Temple's inequality by Wick ordering in two dimensions

(a) A particle in two dimensions has H = −∇² + V with V = x⁴/2 − x³y/10 + y⁴/2 + x² + xy/2 (ħ²/2m = 1). E₀ is its lowest energy. Enclose E₀ from the mean and variance of H in a Gaussian.
(b) As in (a), with V = x⁴/2 − x³y/10 + y⁴/2 + x² + xy/2 + y².
(c) As in (a), with V = x⁴/2 − x³y/10 + y⁴/2 + x² + xy/2 + 4y².

Bounds are rounded outwards (lower ones down, upper ones up), and energy variances are rounded up. Gaps and percentages come from the rounded numbers as printed.

(a) The ground state is unchanged by every reversal of coordinates that keeps V; let E₁ be the next such level. With V₀ = x² + y²,
  V − V₀ = (1/2)(x² − xy/10 − y²/2)² + (3/8)(−xy/15 + y² − 4/3)² + (37/75)(xy + 65/148)² − 451/592
V₀'s first such excited state is the one that grows as x² times its Gaussian, at 1 + 1 + 2 + 2 = 6, so E₁ ≥ 6 − 451/592 > 26/5 = ρ. If E₁ ≥ ρ, then (H − E₀)(H − ρ) ≥ 0, so a state of mean energy η < ρ and variance σ² gives Temple's bounds η − σ²/(ρ − η) ≤ E₀ ≤ η.

If a Gaussian φ² gives x the variance α, the Wick powers :x²: = x² − α, :x³: = x³ − 3αx and :x⁴: = x⁴ − 6αx² + 3α² are orthogonal, with ⟨(:xⁿ:)²⟩ = n!αⁿ. Mixed powers are their products. In them, the constant term of Hφ/φ is η and the rest gives σ².

Take φ = e^(−x² − y²/2), with variances (1/4, 1/2). Then
  Hφ/φ = x⁴/2 − x³y/10 + y⁴/2 − 3x² + xy/2 − y² + 3
    = (1/2):x⁴: − (1/10):x³y: + (1/2):y⁴: − (9/4):x²: + (17/40):xy: + (1/2):y²: + 71/32
  σ² = (1/2)²(3/32) + (1/10)²(3/64) + (1/2)²(3/2) + (9/4)²(1/8) + (17/40)²(1/8) + (1/2)²(1/2) ≤ 1.18
with 54% of that from :x²:. So η = 71/32 and E₀ ≥ 71/32 − 1.18/(26/5 − 71/32) > 1.822.

Take φ = e^(−3x²/4 − 5y²/8), with variances (1/3, 2/5). Then
  Hφ/φ = x⁴/2 − x³y/10 + y⁴/2 − 5x²/4 + xy/2 − 25y²/16 + 11/4
    = (1/2):x⁴: − (1/10):x³y: + (1/2):y⁴: − (1/4):x²: + (2/5):xy: − (29/80):y²: + 423/200
  σ² = (1/2)²(8/27) + (1/10)²(4/45) + (1/2)²(384/625) + (1/4)²(2/9) + (2/5)²(2/15) + (29/80)²(8/25) ≤ 0.306
with 50% of that from :y⁴:. So η = 423/200 and E₀ ≥ 423/200 − 0.306/(26/5 − 423/200) > 2.015.

So 2.015 ≤ E₀ ≤ 2.115, a gap of 4.8% of the zero-point energy (2.08). Numerically (uncertified) E₀ ≈ 2.0782. On the same scale the lower bounds 1.822 and 2.015 miss it by 12% and 3.0%, and the upper bounds 2.219 and 2.115 by 6.8% and 1.8%.

(b) With V₀ = 9x²/4 + 9y²/4,
  V − V₀ = (1/2)(x² − xy/10 − y²/4 − 5/4)² + (15/32)(−2xy/75 + y² − 5/3)² + (367/1500)(xy + 250/367)² − 3225/1468
V₀'s first such excited state is the one that grows as x² times its Gaussian, at 3/2 + 3/2 + 3 + 3 = 9, so E₁ ≥ 9 − 3225/1468 > 34/5 = ρ.

Take φ = e^(−3x²/4 − 3y²/4), with variances (1/3, 1/3). Then
  Hφ/φ = x⁴/2 − x³y/10 + y⁴/2 − 5x²/4 + xy/2 − 5y²/4 + 3
    = (1/2):x⁴: − (1/10):x³y: + (1/2):y⁴: − (1/4):x²: + (2/5):xy: − (1/4):y²: + 5/2
  σ² = (1/2)²(8/27) + (1/10)²(2/27) + (1/2)²(8/27) + (1/4)²(2/9) + (2/5)²(1/9) + (1/4)²(2/9) ≤ 0.195
with 38% of that from :x⁴:. So η = 5/2 and E₀ ≥ 5/2 − 0.195/(34/5 − 5/2) = 2111/860 > 2.454.

So 2.454 ≤ E₀ ≤ 2.500, a gap of 1.9% of the zero-point energy. Numerically (uncertified) E₀ ≈ 2.4800. On the same scale the lower bound misses it by 1.0%, and the upper by 0.81%.

(c) With V₀ = 9x²/4 + 4y²,
  V − V₀ = (1/2)(x² − xy/10 − y²/2 − 5/4)² + (3/8)(−xy/15 + y² − 5/6)² + (37/75)(xy + 25/74)² − 325/296
V₀'s first such excited state is the one that grows as x² times its Gaussian, at 3/2 + 2 + 3 + 3 = 19/2, so E₁ ≥ 19/2 − 325/296 > 42/5 = ρ.

Take φ = e^(−3x²/4 − y²), with variances (1/3, 1/4). Then
  Hφ/φ = x⁴/2 − x³y/10 + y⁴/2 − 5x²/4 + xy/2 + 7/2
    = (1/2):x⁴: − (1/10):x³y: + (1/2):y⁴: − (1/4):x²: + (2/5):xy: + (3/4):y²: + 107/32
  σ² = (1/2)²(8/27) + (1/10)²(1/18) + (1/2)²(3/32) + (1/4)²(2/9) + (2/5)²(1/12) + (3/4)²(1/8) ≤ 0.196
with 38% of that from :x⁴:. So η = 107/32 and E₀ ≥ 107/32 − 0.196/(42/5 − 107/32) > 3.3049.

Take φ = e^(−3x²/4 − 9y²/8), with variances (1/3, 2/9). Then
  Hφ/φ = x⁴/2 − x³y/10 + y⁴/2 − 5x²/4 + xy/2 − 17y²/16 + 15/4
    = (1/2):x⁴: − (1/10):x³y: + (1/2):y⁴: − (1/4):x²: + (2/5):xy: − (19/48):y²: + 721/216
  σ² = (1/2)²(8/27) + (1/10)²(4/81) + (1/2)²(128/2187) + (1/4)²(2/9) + (2/5)²(2/27) + (19/48)²(8/81) ≤ 0.131
with 57% of that from :x⁴:. So η = 721/216 and E₀ ≥ 721/216 − 0.131/(42/5 − 721/216) > 3.3120.

So 3.3120 ≤ E₀ ≤ 3.3380, a gap of 0.78% of the zero-point energy. Numerically (uncertified) E₀ ≈ 3.32536. On the same scale the lower bounds 3.3049 and 3.3120 miss it by 0.62% and 0.40%, and the upper bounds 3.3438 and 3.3380 by 0.55% and 0.38%.